Weighted clusters for the spin-1/2 ring-exchange model on a modulated checkerboard lattice, J = (0.8, 0.2, 1, 0.2), K = 0.05

Spins 1/2 sit on an infinite checkerboard lattice with a periodic pattern of couplings. Its 2D cell has four sites (A1 to A4), and A2(−1,0) is A2 shifted by (−1,0) cells. Each cell's twelve bonds form four symmetry classes:
class 1, J₁ = 0.8: A1–A4, A2–A3 (making dimers)
class 2, J₂ = 0.2: A1–A2, A1–A3, A2–A4, A3–A4 (making squares)
class 3, J₃ = 1: A1–A2(−1,0), A1–A3(0,−1), A2–A4(0,−1), A3–A4(−1,0) (making squares)
class 4, J₄ = 0.2: A1–A4(−1,−1), A2–A3(1,−1) (making dimers)
H = Σ J Sᵢ·Sⱼ + K Σ R counts each bond once, with K = 0.05 and ħ = 1. Each cell has a term R on the rings A1–A2(−1,0)–A4(−1,0)–A3 and A1–A2–A4(0,−1)–A3(0,−1). It is the cyclic permutation of the four spins plus its inverse. Bound the ground-state energy per site, e.

Bounds are rounded outwards (lower ones down, upper ones up). Unless stated otherwise, gaps and percentages come from the printed numbers.

Let c₁, c₂, c₃, c₄ be the means of ⟨S·S⟩ over each class and r that of ⟨R⟩ over the rings. Then e = 0.4 c₁ + 0.2 c₂ + c₃ + 0.1 c₄ + 0.025 r. One bond has S·S = −3/4, 1/4 at total spin 0, 1, with levels −0.6, 0.2 in class 1; −0.15, 0.05 in classes 2 and 4; −0.75, 0.25 in class 3. R lies between −2 and 2. Term by term, e ≥ −(1/2) × 0.6 − (3/2) × 0.15 − 0.75 − (1/2) × 0.1 = −1.3250.

Any state bounds e from above. These repeat a unit along the given cell vectors, perhaps with commuting or disjoint gates on top, so that interval arithmetic can evaluate them on the infinite lattice.
optimized unit | repeated by | e ≤
eight unentangled spins | (1,0) (0,2) | −0.325 + 10⁻⁶
one 16-site and one 8-site cluster | (2,−2) (1,2) | −0.4824
one 16-site cluster joined by four 4-site gates | (1,0) (0,4) | −0.4944

For Anderson's cluster bound, spread one cell's total couplings, 1.6 for c₁, 0.8 for c₂, 4 for c₃, 0.4 for c₄ and 0.1 for r, over the matching terms in a cluster, to make an operator W. Averaged over its symmetry copies, ⟨W⟩ = 4e in the ground state, so e ≥ λ/4 for its lowest eigenvalue λ. The weights can be tuned, and other terms added with weights that cancel over equivalent places, since neither changes that average. These are five of 38 clusters tried with tuned weights, each the best trade-off of bound and simplicity in its size range, except IV, picked as a weaker contrast:
I, a triangle with five of its ten neighbours and one further site: A1, A2, A3, A4, A1(1,1), A2(−1,0), A3(0,−1), A4(−1,0), A4(0,−1)
II, A1 with its six neighbours and four further sites: A1, A4(−1,−1), A4, A2(−1,0), A3(0,−1), A2, A3, A4(−1,0), A4(0,−1), A2(0,−1), A3(−1,0)
III, a triangle with eight of its ten neighbours and one further site: A1, A2(−1,0), A3(0,−1), A4(−1,−1), A4, A1(−1,−1), A2, A3, A4(−1,0), A4(0,−1), A2(0,−1), A3(−1,0)
IV, a tetrahedron with eight of its twelve neighbours: A1, A2(−1,0), A3(0,−1), A4(−1,−1), A2, A3, A1(−1,0), A1(0,−1), A4(−1,0), A4(0,−1), A2(−1,−1), A3(−1,−1)
V, a class-1 bond with its eight neighbours and six further sites: A1, A4, A2, A3, A1(1,1), A4(−1,−1), A1(−1,−1), A4(1,1), A2(−1,0), A2(0,1), A3(1,0), A3(0,−1), A1(1,0), A1(0,1), A4(−1,0), A4(0,−1)

The table has certified lower bounds on e, with the number of free weights in brackets. The gap is from a row's best bound to the best trial state's energy, relative to 0.5007, that state's depth below the infinite-temperature energy 0.00625.
cluster | sites | bonds by class | equal weights | tuned weights | added pair terms | added four-site terms | gap | seconds
I | 9 | 2+6+4+2 | −0.6914 | −0.5579 (5) | −0.5569 (9) | −0.5554 (27) | 12% | 0.7
II | 11 | 4+8+6+2 | −0.6259 | −0.5434 (8) | −0.5414 (17) | −0.5408 (140) | 9.3% | 29
III | 12 | 5+8+6+2 | −0.6236 | −0.5418 (9) | −0.5413 (24) | not run | 9.4% | 1
IV | 12 | 4+8+8+2 | −0.6364 | −0.6342 (1) | none free | none free | 28% | 0.3
V | 16 | 4+8+12+6 | −0.5615 | −0.5363 (7) | −0.5351 (17) | not run | 8.1% | 33
On V, tuned weights close 38% of the gap from −0.5615 and added pair terms 1.8%. The 11 sites of II beat the 12 of IV by 0.0934.

Number the sites of V from 1 to 16. Each row's terms share its weight evenly.
for | terms | equal weight | mean in a ground state of that W | tuned weight
c₁ | 1–2 | 0.4 | −0.321 | 1.264
c₁ | 3–4 | 0.4 | −0.316 | 0.025
c₁ | 5–8, 6–7 | 0.8 | −0.532 | 0.311
c₂ | 1–3, 1–4, 2–3, 2–4 | 0.4 | −0.002 | 0.774
c₂ | 9–15, 10–14, 11–13, 12–16 | 0.4 | −0.128 | 0.026
c₃ | 1–9, 1–12, 2–10, 2–11 | 4/3 | −0.430 | 3.051
c₃ | 3–13, 3–16, 4–14, 4–15 | 4/3 | −0.440 | 0.104
c₃ | 5–10, 5–11, 6–9, 6–12 | 4/3 | −0.332 | 0.845
c₄ | 1–6, 2–5 | 2/15 | 0.186 | −0.648
c₄ | 9–12, 10–11 | 2/15 | 0.229 | 1.083
c₄ | 13–16, 14–15 | 2/15 | 0.208 | −0.035
r | 1–3–16–12, 1–9–15–4, 13–3–2–11, 14–10–2–4 | 0.1 | 0.055 | 0.1
Equal weights let c₃ be −0.440 on 3–13 but −0.332 on the equivalent 5–10. Tuning gives these two terms the weights 0.026 and 0.21, and both means become −0.417 in a mixture of the tuned W's lowest states. For total Sᶻ = 0, 1, 2, 3, 4, W's lowest levels are −2.1452, −2.1452, −2.1452, −2.1247, −2.1064, and no other sector goes below the least of them. With these rounded weights, interval Cholesky factorization proves W ≥ −2.1453, so e ≥ −0.5364. The table's −0.5363 comes from a separate certificate, with the weights tuned to seven decimals.

That optimum still tells apart operators that the lattice makes equivalent. Added terms equalize the sets (a), (b) and (c) in turn, each the best of up to four tried, using five of the ten further free weights.
set | added terms | mean just before its turn | weight
(a) | S·S on 1–13, 1–14, 2–15, 2–16 | −0.005 | −0.191
(a) | S·S on 3–9, 3–10, 4–11, 4–12 | 0.030 | 0.12
(a) | S·S on 5–13, 5–14, 6–15, 6–16 | 0.020 | 0.071
(b) | S·S on 3–5, 3–6, 4–5, 4–6 | −0.004 | 0.109
(b) | S·S on 9–14, 10–15, 11–16, 12–13 | −0.029 | −0.112
(b) | S·S on 9–16, 10–13, 11–14, 12–15 | −0.002 | 0.003
(c) | S·S on 9–11, 10–12 | −0.277 | 0.011
(c) | S·S on 13–15, 14–16 | −0.414 | −0.011
The twelve earlier weights are now 1.222, 0.073, 0.305, 0.733, 0.067, 2.958, 0.22, 0.822, −0.664, 1.048, 0.016, 0.1. With this rounding, W ≥ −2.1412, so e ≥ −0.5353, a gain of 0.0011. With unrounded weights, the three steps bring 43.7%, 40.7% and 15.6% of the gain. The table's −0.5351 comes from a separate certificate, with all 17 free weights tuned to seven decimals.

The best lower bound is the table's entry for V with added pair terms, whose certificate isn't printed. So −0.5351 ≤ e ≤ −0.4944, which is 0.1694 to 0.2101 below the unentangled state's −0.325. Diagonalizing 16 sites with periods (2,0) (0,2) gives an uncertified −0.5404, which the lower bound rules out for the infinite lattice.
uncertified mean | optimum of cluster V | best trial state | difference × coefficient in e
c₁ | −0.3435 | −0.2176 | 0.0504
c₂ | −0.0081 | 0.0000 | 0.0016
c₃ | −0.4179 | −0.4338 | −0.0159
c₄ | 0.2182 | 0.2304 | 0.0012
r | 0.0040 | 0.1354 | 0.0033
The last column adds up to 0.0406, which differs from cluster V's gap of 0.0407 owing to rounding.

Retuning cluster III, without added terms, at other values of K gives these bounds, beside some of its uncertified means:
K | e ≥ | r
−0.55 | −0.7858 | 1.32
−0.35 | −0.6656 | 1.05
−0.15 | −0.5798 | 0.65
0.25 | −0.5804 | −0.72
0.45 | −0.6809 | −1.25
0.85 | −0.9584 | −1.44
Used as a trial state at another K, the original ground state has energy e + (0.5 r)(K − 0.05), which can't be below that row's bound. Since e ≤ −0.4944, K = 0.25 gives r ≥ (−0.5804 + 0.4944)/0.1 ≥ −0.860 and K = −0.15 gives r ≤ (−0.5798 + 0.4944)/(−0.1) ≤ 0.854.